A particle in a wavy disc with the harmonics 1, 5 and 6

A hard wall follows (1.5ρ cos t, ρ sin t), with ρ = 1 + 0.3 cos t − 0.05 cos 5t − 0.02 cos 6t. Bound the lowest eigenvalue λ of the continuum −∇² inside.

Bounds, including those on the sums u and v, are rounded outwards (lower ones down, upper ones up). Percentages come from the printed bounds.

The area is 1.569675π, so Faber–Krahn gives λ ≥ 3.684. In polar coordinates, these two sums solve −∇²ψ = k²ψ exactly, for k = 1.97 and 2.02:

u = J₀(1.97r) + 0.65 J₁(1.97r) cos θ + 0.64 J₂(1.97r) cos 2θ + 0.55 J₃(1.97r) cos 3θ + 0.76 J₄(1.97r) cos 4θ − 4.2 J₅(1.97r) cos 5θ + 3.5 J₆(1.97r) cos 6θ
v = J₀(2.02r) + 0.66 J₁(2.02r) cos θ + 0.63 J₂(2.02r) cos 2θ + 0.5 J₃(2.02r) cos 3θ + 0.74 J₄(2.02r) cos 4θ − 4 J₅(2.02r) cos 5θ + 3.6 J₆(2.02r) cos 6θ

Along the part of the wall that symmetry doesn't repeat, with each term rounded to four decimals and left out if that gives zero:

t | r, θ | u on the wall | v on the wall
0° | 1.845, 0.0° | −0.3948 + 0.0526 + 0.2812 + 0.2214 + 0.1711 − 0.3907 + 0.1076 = 0.0484 | −0.4005 + 0.0282 + 0.2668 + 0.2059 + 0.1772 − 0.4089 + 0.1254 = −0.0059
15° | 1.879, 10.1° | −0.3993 + 0.0339 + 0.2569 + 0.1943 + 0.1361 − 0.2656 + 0.0576 = 0.0139 | −0.4025 + 0.0093 + 0.2424 + 0.1802 + 0.1407 − 0.2776 + 0.0670 = −0.0405
30° | 1.842, 21.1° | −0.3943 + 0.0508 + 0.2091 + 0.0998 + 0.0172 + 0.1021 − 0.0632 = 0.0215 | −0.4002 + 0.0280 + 0.1985 + 0.0928 + 0.0178 + 0.1069 − 0.0736 = −0.0298
45° | 1.590, 33.7° | −0.3017 + 0.1558 + 0.1195 − 0.0351 − 0.0804 + 0.2121 − 0.0465 = 0.0237 | −0.3234 + 0.1408 + 0.1170 − 0.0331 − 0.0841 + 0.2239 − 0.0545 = −0.0134
60° | 1.266, 49.1° | −0.0453 + 0.2122 − 0.0407 − 0.0997 − 0.0533 + 0.0336 + 0.0061 = 0.0129 | −0.0764 + 0.2084 − 0.0408 − 0.0956 − 0.0565 + 0.0357 + 0.0072 = −0.0180
75° | 1.072, 68.1° | 0.1604 + 0.1375 − 0.1741 − 0.0737 + 0.0013 − 0.0358 + 0.0038 = 0.0194 | 0.1301 + 0.1380 − 0.1764 − 0.0712 + 0.0014 − 0.0383 + 0.0045 = −0.0119
90° | 1.020, 90.0° | 0.2185 − 0.2272 + 0.0263 − 0.0043 = 0.0133 | 0.1892 − 0.2307 + 0.0280 − 0.0051 = −0.0186
105° | 1.010, 111.9° | 0.2293 − 0.1399 − 0.1620 + 0.0639 + 0.0011 + 0.0273 + 0.0027 = 0.0224 | 0.2002 − 0.1412 − 0.1646 + 0.0618 + 0.0011 + 0.0292 + 0.0032 = −0.0103
120° | 0.980, 130.9° | 0.2646 − 0.2469 − 0.0308 + 0.0546 − 0.0218 − 0.0104 + 0.0014 = 0.0107 | 0.2362 − 0.2497 − 0.0313 + 0.0528 − 0.0232 − 0.0111 + 0.0017 = −0.0246
135° | 0.959, 146.3° | 0.2878 − 0.3144 + 0.0806 + 0.0118 − 0.0148 − 0.0222 − 0.0028 = 0.0260 | 0.2599 − 0.3185 + 0.0821 + 0.0114 − 0.0158 − 0.0238 − 0.0033 = −0.0080
150° | 0.998, 158.9° | 0.2436 − 0.3510 + 0.1639 − 0.0307 + 0.0025 − 0.0072 − 0.0023 = 0.0188 | 0.2148 − 0.3546 + 0.1666 − 0.0297 + 0.0026 − 0.0077 − 0.0027 = −0.0107
165° | 1.064, 169.9° | 0.1684 − 0.3638 + 0.2245 − 0.0687 + 0.0232 + 0.0234 + 0.0027 = 0.0097 | 0.1383 − 0.3655 + 0.2276 − 0.0663 + 0.0247 + 0.0250 + 0.0032 = −0.0130
180° | 1.095, 180.0° | 0.1343 − 0.3651 + 0.2473 − 0.0852 + 0.0338 + 0.0420 + 0.0065 = 0.0136 | 0.1038 − 0.3658 + 0.2504 − 0.0822 + 0.0359 + 0.0448 + 0.0077 = −0.0054

A fine grid with a bound on the second derivative proves u ≥ 0.0062 and v ≤ −0.0052 on the whole wall. As v(0) = 1, a nodal domain of v lies inside, so λ ≤ 2.02² = 4.0804. If u were negative somewhere inside, that nodal domain would have the level 1.97², and so by Faber–Krahn an area of at least 1.490π. For r ≤ 0.3, |Jₘ(x)| ≤ (x/2)ᵐ/m! gives u ≥ J₀(0.591) − 0.223 > 0. The remaining area 1.479675π is too small. So u is positive, and by Barta λ ≥ 1.97² = 3.8809. Linear programs for the coefficients, which must leave a margin for the gaps in the grid, give:

highest order | lower | upper | gap/upper | time
0 | 1.62 | 6.29 | 74% | 0.3 s
1 | 2.42 | 5.59 | 57% | 0.3 s
2 | 3.39 | 4.64 | 27% | 0.4 s
4 | 3.68 | 4.27 | 14% | 0.5 s
7 | 3.93 | 4.04 | 2.7% | 0.9 s
11 | 3.965 | 4.004 | 0.97% | 1.4 s
17 | 3.974 | 3.996 | 0.55% | 2.0 s

The best lower bound, 3.974, beats Faber–Krahn by 7.9%.